Lowest level of a polyomino of 18 squares with repulsive walls

· · A · · · · ·
· · B C D E F ·
G H I J K L M N
· O P Q R · · ·

In the union of these 18 unit squares, a particle has the energy ∫|∇ψ|² + ∮αψ², so that ∂ψ/∂n + αψ = 0 on the boundary. Here α = 0.5 on every wall. Bound the lowest eigenvalue λ, in the continuum. Also bound s = ∫ψ² over the walls with α = 0.5, for the normalized ground state.

Bounds are rounded outwards (lower ones down, upper ones up). Gaps and the bounds on s come from the printed numbers.

A constant ψ gives λ ≤ (0.5×24)/18 = 2/3. Along a straight run of squares, the energy per unit probability is at least the lowest level of an interval with the same length and end coefficients.

direction | runs | length | α at the ends | level ≥
along x | A | 1 | 0.5, 0.5 | 0.9219
along x | BCDEF | 5 | 0.5, 0.5 | 0.1386
along x | GHIJKLMN | 8 | 0.5, 0.5 | 0.0724
along x | OPQR | 4 | 0.5, 0.5 | 0.1850
along y | ABIP | 4 | 0.5, 0.5 | 0.1850
along y | CJQ, DKR | 3 | 0.5, 0.5 | 0.2644
along y | EL, FM, HO | 2 | 0.5, 0.5 | 0.4267
along y | G, N | 1 | 0.5, 0.5 | 0.9219

No square's two runs are cheaper than I's, so slicing gives λ ≥ 0.2574.

From above, try a piecewise bilinear ψ with these corner values:

 ·  ·  6  6  ·  ·  ·  ·  ·
 ·  · 10 12 14 13 10  7  ·
 5  8 13 18 19 17 13  8  4
 5  9 15 19 19 15 10  7  4
 ·  8 12 14 14 10  ·  ·  ·

Summed over A to R, ∫|∇ψ|² = (160 + 204 + 196 + 136 + 148 + 124 + 76 + 196 + 136 + 4 + 64 + 160 + 124 + 76 + 178 + 154 + 150 + 246)/6 = 422 and ∫ψ² = (2680 + 6420 + 9028 + 8998 + 6394 + 3310 + 1678 + 4654 + 9574 + 12658 + 11056 + 6886 + 3310 + 1228 + 4444 + 8176 + 9876 + 7692)/36 = 6559/2. The integral of ψ² is 6964/3 where α = 0.5. So λ ≤ 9496/19677 ≤ 0.4826.

Hersch's method gives each shared edge its own number p, and adds p∫ψ² over that edge to the energy on one side and −p∫ψ² on the other, which changes nothing in total. Each square then separates into intervals with these Robin coefficients at their ends (α at walls), and λ is at least the lowest square's level. The table gives each interval's two coefficients and its ground state, with rounded constants and coordinates measured within the square, and adds up the exact levels, each rounded down.

square | x ends: ground state | y ends: ground state | level ≥
A | (0.5, 0.5): cos(0.960x − 0.48) | (−0.626, 0.5): cosh(0.677(1−y) + 0.95) | 0.9219 − 0.4577 = 0.4642
B | (0.5, −0.188): cos(0.444x − 0.84) | (−0.197, 0.626): cos(0.517y + 0.36) | 0.1972 + 0.2668 = 0.4640
C | (0.188, 0.027): cos(0.453x − 0.39) | (−0.14, 0.5): cos(0.508y + 0.27) | 0.2051 + 0.2584 = 0.4635
D | (−0.027, 0.178): cos(0.373x + 0.072) | (−0.087, 0.5): cos(0.569y + 0.15) | 0.1391 + 0.3239 = 0.4630
E | (−0.178, 0.327): cos(0.294x + 0.54) | (−0.043, 0.5): cos(0.614y + 0.070) | 0.0864 + 0.3766 = 0.4630
F | (−0.327, 0.5): sin(0.0948(1−x) + 0.19) | (0.024, 0.5): cos(0.674y − 0.036) | 0.0089 + 0.4541 = 0.4630
G | (0.5, −0.626): cosh(0.677x + 0.95) | (0.5, 0.5): cos(0.960y − 0.48) | −0.4577 + 0.9219 = 0.4642
H | (0.626, −0.381): sin(0.0775x + 0.12) | (0.027, 0.5): cos(0.676y − 0.040) | 0.0060 + 0.4575 = 0.4635
I | (0.381, −0.132): cos(0.428x − 0.73) | (0.092, 0.197): cos(0.529y − 0.17) | 0.1833 + 0.2796 = 0.4629
J | (0.132, 0.065): cos(0.439x − 0.29) | (0.137, 0.14): cos(0.520y − 0.26) | 0.1927 + 0.2707 = 0.4634
K | (−0.065, 0.264): cos(0.413x + 0.16) | (0.217, 0.087): cos(0.541y − 0.38) | 0.1704 + 0.2926 = 0.4630
L | (−0.264, 0.342): sinh(0.109(1−x) + 0.33) | (0.5, 0.043): cos(0.690y − 0.63) | −0.0120 + 0.4755 = 0.4635
M | (−0.342, 0.626): sin(0.253(1−x) + 0.38) | (0.5, −0.024): cos(0.632y − 0.67) | 0.0638 + 0.3989 = 0.4627
N | (−0.626, 0.5): cosh(0.677(1−x) + 0.95) | (0.5, 0.5): cos(0.960y − 0.48) | −0.4577 + 0.9219 = 0.4642
O | (0.5, −0.285): sin(0.260x + 0.48) | (0.5, −0.027): cos(0.629y − 0.67) | 0.0676 + 0.3954 = 0.4630
P | (0.285, −0.102): cos(0.381x − 0.64) | (0.5, −0.092): cos(0.564y − 0.73) | 0.1449 + 0.3178 = 0.4627
Q | (0.102, 0.103): cos(0.449x − 0.22) | (0.5, −0.137): cos(0.512y − 0.77) | 0.2015 + 0.2622 = 0.4637
R | (−0.103, 0.5): cos(0.552x + 0.18) | (0.5, −0.217): cos(0.399y − 0.90) | 0.3043 + 0.1593 = 0.4636

Hence λ ≥ 0.4627, set by M and P. Subdividing tightens this. Each row below uses the optimal p on its grid for the lower bound, and Rayleigh–Ritz with piecewise biquadratic functions for the upper one. Graded parts grow as 1:3:5:… from both ends.

parts per side | numbers p | functions | lower | upper | gap/upper | time
1 | 24 | 97 | 0.4633 | 0.4658 | 0.54% | 8 ms
2 equal | 120 | 337 | 0.46455 | 0.46552 | 0.21% | 10 ms
4 graded | 528 | 1249 | 0.46511 | 0.46540 | 0.062% | 40 ms
8 graded | 2208 | 4801 | 0.465295 | 0.465370 | 0.016% | 0.1 s
16 graded | 9024 | 18817 | 0.465346 | 0.465367 | 0.0045% | 0.9 s

If α = 0.5 is changed to β, the old ground state shows that the new level is at most 0.465367 + (β − 0.5)s.

β | lower | upper | hence
0.25 | 0.27265 | 0.27268 | s ≤ 0.771
0.45 | 0.43122 | 0.43126 | s ≤ 0.683
0.55 | 0.49763 | 0.49767 | s ≥ 0.645
0.75 | 0.61151 | 0.61158 | s ≥ 0.584

The best biquadratic trial state has s = 0.664, with 25.9% along the bottom of OPQR, 25.3% along the top of CDEF, 11.1% along the bottom of LMN, 8.3% along the left of AB and 29.4% along the other ten.